Binary alloy on the bcc lattice, with V₁, V₂ and W

The infinite bcc lattice consists of the integer points (x, y, z) with all three coordinates even or all odd, with metric R² = x² + y² + z². Each site has an occupation n = 0 or 1, and H = Σ V nᵢnⱼ + Σ W nᵢnⱼnₖ, counting each pair once, with couplings labelled by symmetry class. A solute atom has n = 1, and a host atom n = 0. W acts on every image of the right triangle (0,0,0), (2,0,0), (0,2,0) (12 per site).

class | R² | example | pairs per site
1 | 3 | (0,0,0) to (1,1,1) | 4
2 | 4 | (0,0,0) to (2,0,0) | 3

Bound the least energy per site E₀ at each concentration θ from 0 to 1, for (V₁, V₂, W) = (10, 8, −1), (5, 1, −1), (20, 15, 2) and (8, −5, 1).

With spatial averages θ = ⟨n⟩, P = ⟨nᵢnⱼ⟩ and T = ⟨nᵢnⱼnₖ⟩, the energy per site is E = 4V₁P₁ + 3V₂P₂ + 12WT. An inequality that holds in every state of a small cluster can be averaged over all the cluster's symmetry images. That makes it a linear constraint on these moments in any configuration, periodic or not. Below, a, b, c, … are the values on a cluster's sites, in order, and brackets give the classes of their pairs. Coexisting domains of two structures attain the chord between their points (θ, E). Kanamori's method proves a chord to be E₀ by writing E minus the chord as a sum of nonnegative terms.

For (10, 8, −1), E = 40P₁ + 24P₂ − 12T. A search of periodic cells suggests these structures, with moments (θ, P₁, P₂, T):
I: the pure host; (0, 0, 0, 0); E = 0
II: solute atoms only where x + y + z ≡ 0 mod 4 (4-site cell, D0₃ order); (1/4, 0, 0, 0); E = 0
III: solute atoms only where x ≡ 0 mod 2 (2-site cell, B2 order); (1/2, 0, 1/2, 1/2); E = 6
IV: host atoms only where x + y + z ≡ 0 mod 4 (4-site cell, D0₃ order); (3/4, 1/2, 1/2, 1/2); E = 26
V: the pure solute; (1, 1, 1, 1); E = 52

On the right triangle a (0,0,0), b (2,0,0), c (0,2,0) [ab, ac in class 2; abc in T], ⟨ab(1−c) + ac(1−b)⟩ = 2P₂ − 2T, so L₁ = P₂ − T ≥ 0.
Chord I–II is exact, as E = 12L₁ + 40P₁ + 12P₂ ≥ 0.
On the tetrahedron a (0,0,0), b (2,0,0), c (1,−1,1), d (1,1,1) [ac, ad, bc, bd in class 1; ab, cd in 2], the integer N = a+b+c+d has ⟨N⟩ = 4θ and ⟨N²⟩ = 4θ + 8P₁ + 4P₂, so (N−1)(N−2) ≥ 0 gives L₂ = 1 − 4θ + 4P₁ + 2P₂ ≥ 0.
Chord II–III is exact, as E − (24θ − 6) = 12L₁ + 6L₂ + 16P₁ ≥ 0.
On (0,0,0), (1,1,1) [in class 1], L₃ = ⟨(1−a)(1−b)⟩ = 1 − 2θ + P₁ ≥ 0.
On the sites of L₂, N = a+b+c+d has ⟨N⟩ = 4θ and ⟨N²⟩ = 4θ + 8P₁ + 4P₂, so (N−2)(N−3) ≥ 0 gives L₄ = 3 − 8θ + 4P₁ + 2P₂ ≥ 0.
Chord III–IV is exact, as E − (80θ − 34) = 12L₁ + 16L₃ + 6L₄ ≥ 0.
On (0,0,0), (2,0,0) [in class 2], L₅ = ⟨(1−a)(1−b)⟩ = 1 − 2θ + P₂ ≥ 0.
Chord IV–V is exact, as E − (104θ − 52) = 12L₁ + 40L₃ + 12L₅ ≥ 0.

The formation energies E − 52θ are −13 (II), −20 (III) and −13 (IV). A linear program at fixed θ also bounds E₀, starting from the range that the one-site moment leaves each term alone (Fréchet's inequalities). The table gives its bound at the θ of II, III and IV as larger clusters are admitted, and the worst gap there, relative to the 17/2 by which III beats a random arrangement with the same θ, which has E = 29/2.

θ | 1/4 | 1/2 | 3/4 | gap
each term alone (Fréchet) | −3 | −6 | 23 | 141%
plus L on ≤ 3 sites | 0 | 0 | 26 | 71%
plus L on ≤ 4 sites | 0 | 6 | 26 | 0

For (5, 1, −1), E = 20P₁ + 3P₂ − 12T. The candidates are:
I: θ = 0, E = 0
III: θ = 1/2, E = −9/2
V: θ = 1, E = 11

On the sites of L₁, L₆ = ⟨a(1−b)(1−c)⟩ = θ − 2P₂ + T ≥ 0.
Chord I–III is exact, as E + 9θ = 21L₁ + 9L₆ + 20P₁ ≥ 0.
Chord III–V is exact, as E − (31θ − 20) = 21L₁ + 20L₃ + 9L₆ ≥ 0.

For (20, 15, 2), E = 80P₁ + 45P₂ + 24T. The candidates are:
I: θ = 0, E = 0
II: θ = 1/4, E = 0
VI: solute atoms only where x + y + z ≡ 0, 1 mod 4 (4-site cell, B32 order); (1/2, 1/4, 0, 0); E = 20
VII: host atoms only where x + y + z ≡ 0 mod 3 (3-site cell, space group P-3m1); (2/3, 5/12, 1/3, 1/6); E = 157/3
VIII: host atoms only at (0,0,0), with periods (1,1,1), (−1,3,−1), (−1,−1,3) (4-site cell, space group R-3m); (3/4, 9/16, 1/2, 1/4); E = 147/2
IX: host atoms only at (0,0,0), (−2,2,0), (1,3,1), (0,−2,2), (2,0,2), (−1,1,3), with periods (4,4,0), (4,0,4), (0,4,4) (32-site cell, space group Fd-3m); (13/16, 5/8, 5/8, 1/2); E = 721/8
X: host atoms only where x − 4y + z ≡ 0 mod 12 (6-site cell, space group C2/m); (5/6, 2/3, 2/3, 19/36); E = 96
XI: host atoms only at (0,0,0), with periods (2,2,2), (2,−2,2), (−2,2,2) (8-site cell, space group Im-3m); (7/8, 3/4, 3/4, 5/8); E = 435/4
V: θ = 1, E = 149

Chord I–II is exact, as E = 80P₁ + 45P₂ + 24T ≥ 0.
Chord II–VI is exact, as E − (80θ − 20) = 20L₂ + 5P₂ + 24T ≥ 0.
On the square a (0,0,0), b (2,0,0), c (0,2,0), d (2,2,0), add these lines, whose means follow the arrows:
  −(a + b + c + d) → −4θ
  abc + abd + acd + bcd → 4T
Over 2⁴ states the least sum is −2, so L₇ = 1 − 2θ + 2T ≥ 0.
Chord VI–VII is exact, as E − (194θ − 77) = 20L₄ + 5L₅ + 12L₇ ≥ 0.
On the octahedron a (1,1,−1), b (0,0,0), c (2,0,0), d (0,2,0), e (2,2,0), f (1,1,1), add:
  −5(b + c + d + e) − 8(a + f) → −36θ
  2(ab + ac + ad + ae + bf + cf + df + ef) → 16P₁
  2af → 2P₂
  bcd + bce + bde + cde → 4T
Over 2⁶ states the least sum is −16, so L₈ = 8 − 18θ + 8P₁ + P₂ + 2T ≥ 0.
Chord VII–VIII is exact, as E − (254θ − 117) = 35L₅ + 2L₇ + 10L₈ ≥ 0.
On a (0,0,0), b (2,0,0), c (0,2,0), d (2,2,0), e (1,−1,1), f (−1,1,1), g (1,1,1), k (3,1,1), l (1,3,1), m (0,0,2), o (2,0,2), p (0,2,2), r (2,2,2), add:
  −8(a + b + c + d + e + f + k + l + m + o + p + r) − 12g → −108θ
  2(ae + af + ag + be + bg + bk + cf + cg + cl + dg + dk + dl + em + eo + fm + fp + gm + go + gp + gr + ko + kr + lp + lr) → 48P₁
  −2(am + bo + cp + dr + eg + fg + gk + gl) → −16P₂
  2(efg + egk + fgl + gkl) + abm + abo + acm + acp + amo + amp + bdo + bdr + bmo + bor + cdp + cdr + cmp + cpr + dor + dpr → 24T
Over 2¹³ states the least sum is −56, so L₉ = 14 − 27θ + 12P₁ − 4P₂ + 6T ≥ 0.
Chord VIII–IX is not proved: E − (266θ − 1387/11) = (16/11)L₃ + (475/11)L₅ + (84/11)L₈ + (16/11)L₉ ≥ 0 falls 1/11 short.
Chord IX–X is not proved: E − (282θ − 1531/11) = (208/11)L₃ + (587/11)L₅ + (36/11)L₈ + (32/11)L₉ ≥ 0 falls 2/11 short, at moments (9/11, 7/11, 7/11, 1/2) for which no structure was found.
On a (1,1,−1), b (0,0,0), c (2,0,0), d (0,2,0), e (2,2,0), f (1,−1,1), g (−1,1,1), k (1,1,1), l (3,1,1), m (1,3,1), o (0,0,2), p (2,0,2), r (0,2,2), s (2,2,2), t (1,1,3), add:
  −8(a + f + g + l + m + t) − 9(b + c + d + e + o + p + r + s) → −120θ
  2(ab + ac + ad + ae + bf + bg + bk + cf + ck + cl + dg + dk + dm + ek + el + em + fo + fp + go + gr + ko + kp + kr + ks + lp + ls + mr + ms + ot + pt + rt + st) → 64P₁
  −2(bc + bd + bo + ce + cp + de + dr + es + op + or + ps + rs) − 6(ak + fk + gk + kl + km + kt) → −60P₂
  2(afk + agk + akl + akm + fgk + fkl + fkt + gkm + gkt + klm + klt + kmt) + bcd + bce + bco + bcp + bde + bdo + bdr + bop + bor + cde + cep + ces + cop + cps + der + des + dor + drs + eps + ers + opr + ops + ors + prs → 48T
Over 2¹⁵ states the least sum is −72, so L₁₀ = 18 − 30θ + 16P₁ − 15P₂ + 12T ≥ 0.
Chord X–XI is exact, as E − (306θ − 159) = 48L₃ + 75L₅ + 2L₁₀ ≥ 0.
Chord XI–V is exact, as E − (322θ − 173) = 80L₃ + 93L₅ + 24L₆ ≥ 0.
The formation energies E − 149θ are −149/4 (II), −109/2 (VI), −47 (VII), −153/4 (VIII), −495/16 (IX), −169/6 (X) and −173/8 (XI).

For (8, −5, 1), E = 32P₁ − 15P₂ + 12T. The candidates are:
I: θ = 0, E = 0
XII: solute atoms only at (0,0,0), (2,0,0), (0,2,0), with periods (2,2,2), (2,−2,2), (−2,2,2) (8-site cell, space group Im-3m); (3/8, 0, 1/4, 1/8); E = −9/4
III: θ = 1/2, E = −3/2
XIII: host atoms only where z ≡ 0 mod 3 (3-site cell, C11b order); (2/3, 1/3, 5/9, 4/9); E = 23/3
XIV: host atoms only where 2x + z ≡ 0 mod 5 (5-site cell, space group I4/m); (4/5, 3/5, 2/3, 8/15); E = 78/5
XI: θ = 7/8, E = 81/4
V: θ = 1, E = 29

On the tetrahedron a (0,0,0), b (2,0,0), c (0,2,0), d (0,0,2) [ab, ac, ad in class 2; abc, abd, acd in T], L₁₁ = ⟨abcd + a(1−b)(1−c)(1−d)⟩ = θ − 3P₂ + 3T ≥ 0.
Chord I–XII is exact, as E + 6θ = 3L₆ + 3L₁₁ + 32P₁ ≥ 0.
Chord XII–III is exact, as E − (6θ − 9/2) = (9/2)L₂ + 12L₆ + 14P₁ ≥ 0.
On a (0,0,0), b (2,0,0), c (0,2,0), d (1,1,1), e (0,0,2), add:
  −(b + c + e) − 3d → −6θ
  ad + bd + cd + de → 4P₁
  −(ab + ac + ae) → −3P₂
  abc + abe + ace → 3T
Over 2⁵ states the least sum is −3, so L₁₂ = 3 − 6θ + 4P₁ − 3P₂ + 3T ≥ 0.
Chord III–XIII is exact, as E − (55θ − 29) = 20L₃ + 3L₆ + 3L₁₂ ≥ 0.
On the sites of L₁₀, add:
  −6k − 8(a + f + g + l + m + t) − 9(b + c + d + e + o + p + r + s) → −126θ
  3(bk + ck + dk + ek + ko + kp + kr + ks) + 2(ab + ac + ad + ae + bf + bg + cf + cl + dg + dm + el + em + fo + fp + go + gr + lp + ls + mr + ms + ot + pt + rt + st) → 72P₁
  −2(bc + bd + bo + ce + cp + de + dr + es + op + or + ps + rs) − 6(ak + fk + gk + kl + km + kt) → −60P₂
  2(afk + agk + akl + akm + fgk + fkl + fkt + gkm + gkt + klm + klt + kmt) + bcd + bce + bco + bcp + bde + bdo + bdr + bop + bor + cde + cep + ces + cop + cps + der + des + dor + drs + eps + ers + opr + ops + ors + prs → 48T
Over 2¹⁵ states the least sum is −72, so L₁₃ = 12 − 21θ + 12P₁ − 10P₂ + 8T ≥ 0.
Chord XIII–XIV is exact, as E − ((119/2)θ − 32) = 14L₃ + (3/2)L₁₃ ≥ 0.
Chord XIV–XI is exact, as E − (62θ − 34) = 16L₃ + L₁₀ ≥ 0.
Chord XI–V is exact, as E − (70θ − 41) = 32L₃ + 9L₅ + 12L₆ ≥ 0.
The formation energies E − 29θ are −105/8 (XII), −16 (III), −35/3 (XIII), −38/5 (XIV) and −41/8 (XI).

The searches whose results were kept took 4 s.